The order of the low levels of He₃⁴⁺ (isosceles triangle with apex angle 120°, R = 0.8 bohr)

Two electrons move in the continuum around fixed nuclei: He(1) and He(3) are each a distance R from He(2), at an angle of 120°, where R = 0.8. In atomic units Ĥ = h₁ + h₂ + 1/r₁₂, with h = −∇²/2 − 2/r_He(1) − 2/r_He(2) − 2/r_He(3). Energies omit the nuclear repulsion, 2·4/0.8 + 4/1.3856 ≈ 12.887. The point group is C2v, with He(1) at (0, 0.69, −0.13), He(2) at (0, 0, 0.27) and He(3) at (0, −0.69, −0.13). Levels are numbered 1¹A₁, 2¹A₁, … in each sector. How much of their order can be proved?

Bounds are rounded outwards (lower ones down, upper ones up). Gaps come from the printed numbers.

The states of h below −0.84 are counted by the eigenvalues above 1 of its Birman–Schwinger kernel. Expanding that in 1950 Sturmians, with a bound on the rest, shows that eigenvalue number 31 is at most 0.968, so there are only 30: 13×a₁ + 7×b₂ + 7×b₁ + 3×a₂. Gaussian orbitals |i⟩ approximate those, and 6×a₁ + 3×b₂ + a₂ + 3×b₁ more allow for correlation. Bounds on their residuals prove h ≥ Σ eᵢ|i⟩⟨i| − 0.84(1 − P), where P projects on all 43. These are the main ones used below, with their radius about the centre of charge, their mean inverse distance from each kind of centre (which shows where they sit) and their e:

orbital | √⟨r²⟩ | ⟨1/r_He(1)⟩ | ⟨1/r_He(2)⟩ | e
1a₁ | 0.693 | 1.44 | 2.15 | −7.114
1b₂ | 0.980 | 1.63 | 1.17 | −4.972
2a₁ | 1.12 | 1.06 | 1.40 | −3.728
1b₁ | 1.26 | 0.86 | 1.00 | −3.291
3a₁ | 1.6 | 0.77 | 0.97 | −2.808
4a₁ | 1.7 | 0.85 | 0.71 | −2.333
2b₂ | 1.9 | 0.69 | 0.68 | −2.079
1a₂ | 1.9 | 0.66 | 0.64 | −2.008
3b₂ | 2.3 | 0.63 | 0.57 | −1.988

Without repulsion a configuration has its bare energy, the sum of its e. A state with an electron outside P is only known to lie above −7.114 − 0.84 = −7.954, a ceiling on every bound from these orbitals. Bazley's projection restores part of the repulsion: by Cauchy–Schwarz, 1/r₁₂ is at least the operator that is (Q r₁₂ Q)⁻¹ on a set Q of configurations and 0 elsewhere, so that replacement lowers every level. Here Q holds all 1849 products, and the true Ĥ in the same space gives upper bounds (37 s). Each gap is relative to the level's distance below the one-electron ion at −7.109.

level | leading configuration (uncertified) | its bare energy | lower | upper | gap
1¹A₁ | (1a₁)² 98% | −7.114 − 7.114 = −14.228 | −12.909 | −12.834 | 1.3%
1³B₂ | 1a₁ 1b₂ over 99% | −7.114 − 4.972 = −12.086 | −11.237 | −11.219 | 0.44%
1¹B₂ | 1a₁ 1b₂ 97% | −7.114 − 4.972 = −12.086 | −10.810 | −10.727 | 2.3%
1³A₁ | 1a₁ 2a₁ 98% | −7.114 − 3.728 = −10.842 | −10.002 | −9.982 | 0.70%
2¹A₁ | 1a₁ 2a₁ 93% | −7.114 − 3.728 = −10.842 | −9.780 | −9.718 | 2.4%
1³B₁ | 1a₁ 1b₁ 98% | −7.114 − 3.291 = −10.405 | −9.622 | −9.605 | 0.68%
1¹B₁ | 1a₁ 1b₁ 96% | −7.114 − 3.291 = −10.405 | −9.491 | −9.452 | 1.7%
2³A₁ | 1a₁ 3a₁ 96% | −7.114 − 2.808 = −9.922 | −9.257 | −9.243 | 0.66%
3¹A₁ | 1a₁ 3a₁ 88% | −7.114 − 2.808 = −9.922 | −9.165 | −9.121 | 2.2%
4¹A₁ | (1b₂)² 55% | −4.972 − 4.972 = −9.944 | −8.988 | −8.960 | 1.5%
3³A₁ | 1a₁ 4a₁ 95% | −7.114 − 2.333 = −9.447 | −8.797 | −8.778 | 1.1%
5¹A₁ | 1a₁ 4a₁ 52% | −7.114 − 2.333 = −9.447 | −8.655 | −8.594 | 4.1%
2³B₂ | 1a₁ 3b₂ 50% | −7.114 − 1.988 = −9.102 | −8.636 | −8.620 | 1.1%
2¹B₂ | 1a₁ 2b₂ 77% | −7.114 − 2.079 = −9.193 | −8.617 | −8.592 | 1.7%
3³B₂ | 1a₁ 2b₂ 49% | −7.114 − 2.079 = −9.193 | −8.577 | −8.557 | 1.4%
3¹B₂ | 1a₁ 3b₂ 76% | −7.114 − 1.988 = −9.102 | −8.560 | −8.531 | 2.0%
1³A₂ | 1a₁ 1a₂ 95% | −7.114 − 2.008 = −9.122 | −8.550 | −8.530 | 1.4%
1¹A₂ | 1a₁ 1a₂ 94% | −7.114 − 2.008 = −9.122 | −8.546 | −8.523 | 1.6%

The same calculation puts every other level at −8.421 or above, so exactly 10·1 + 8·3 = 34 states lie lower, counting each level's spin and spatial degeneracy. The proved order is 1¹A₁ < 1³B₂ < 1¹B₂ < 1³A₁ < 2¹A₁ < 1³B₁ < 1¹B₁ < 2³A₁ < 3¹A₁ < 4¹A₁ < 3³A₁ < {5¹A₁, 2³B₂, 2¹B₂} < {3³B₂, 3¹B₂, 1³A₂, 1¹A₂}, with chains of overlapping enclosures in braces. Within braces, 2³B₂ lies below 2¹B₂; 3³B₂ lies below 1³A₂ and 1¹A₂. Repulsion puts 2³B₂ below 2¹B₂, although 1a₁ 3b₂ starts 0.091 above 1a₁ 2b₂.

Separate Temple–Lehmann bounds with correlated Gaussians narrow 1¹A₁ to [−12.83964585, −12.83963776], 1³B₂ to [−11.2205962, −11.2205846], 1¹B₂ to [−10.7335704, −10.7335477], 2³B₂ to [−8.6254, −8.6238] and 3³B₂ to [−8.5648, −8.5619]. That sharpens the order to 1¹A₁ < 1³B₂ < 1¹B₂ < 1³A₁ < 2¹A₁ < 1³B₁ < 1¹B₁ < 2³A₁ < 3¹A₁ < 4¹A₁ < 3³A₁ < {5¹A₁, 2³B₂, 2¹B₂} < 3³B₂ < {3¹B₂, 1³A₂, 1¹A₂}. Within braces, 2³B₂ lies below 2¹B₂.

Where one configuration makes up at least half of both a triplet and a singlet of the same symmetry, the best of these enclosures test Hund's rule. The means are those of the pure configuration in each spin:

configuration | levels | ⟨r₁₂⟩ | ⟨1/r₁₂⟩ | singlet − triplet | lower level
1a₁ 1b₂ | 1³B₂, 1¹B₂ | 1.30, 0.908 | 0.881, 1.45 | [0.4870142, 0.4870485] | triplet
1a₁ 2a₁ | 1³A₁, 2¹A₁ | 1.32, 1.11 | 0.883, 1.25 | [0.202, 0.284] | triplet
1a₁ 1b₁ | 1³B₁, 1¹B₁ | 1.41, 1.25 | 0.827, 1.04 | [0.114, 0.170] | triplet
1a₁ 3a₁ | 2³A₁, 3¹A₁ | 1.65, 1.59 | 0.713, 0.903 | [0.078, 0.136] | triplet
1a₁ 4a₁ | 3³A₁, 5¹A₁ | 1.72, 1.70 | 0.690, 0.762 | [0.123, 0.203] | triplet
1a₁ 3b₂ | 2³B₂, 3¹B₂ | 2.24, 2.23 | 0.533, 0.597 | [0.0638, 0.0944] | triplet
1a₁ 1a₂ | 1³A₂, 1¹A₂ | 1.89, 1.88 | 0.625, 0.659 | [−0.016, 0.027] | undecided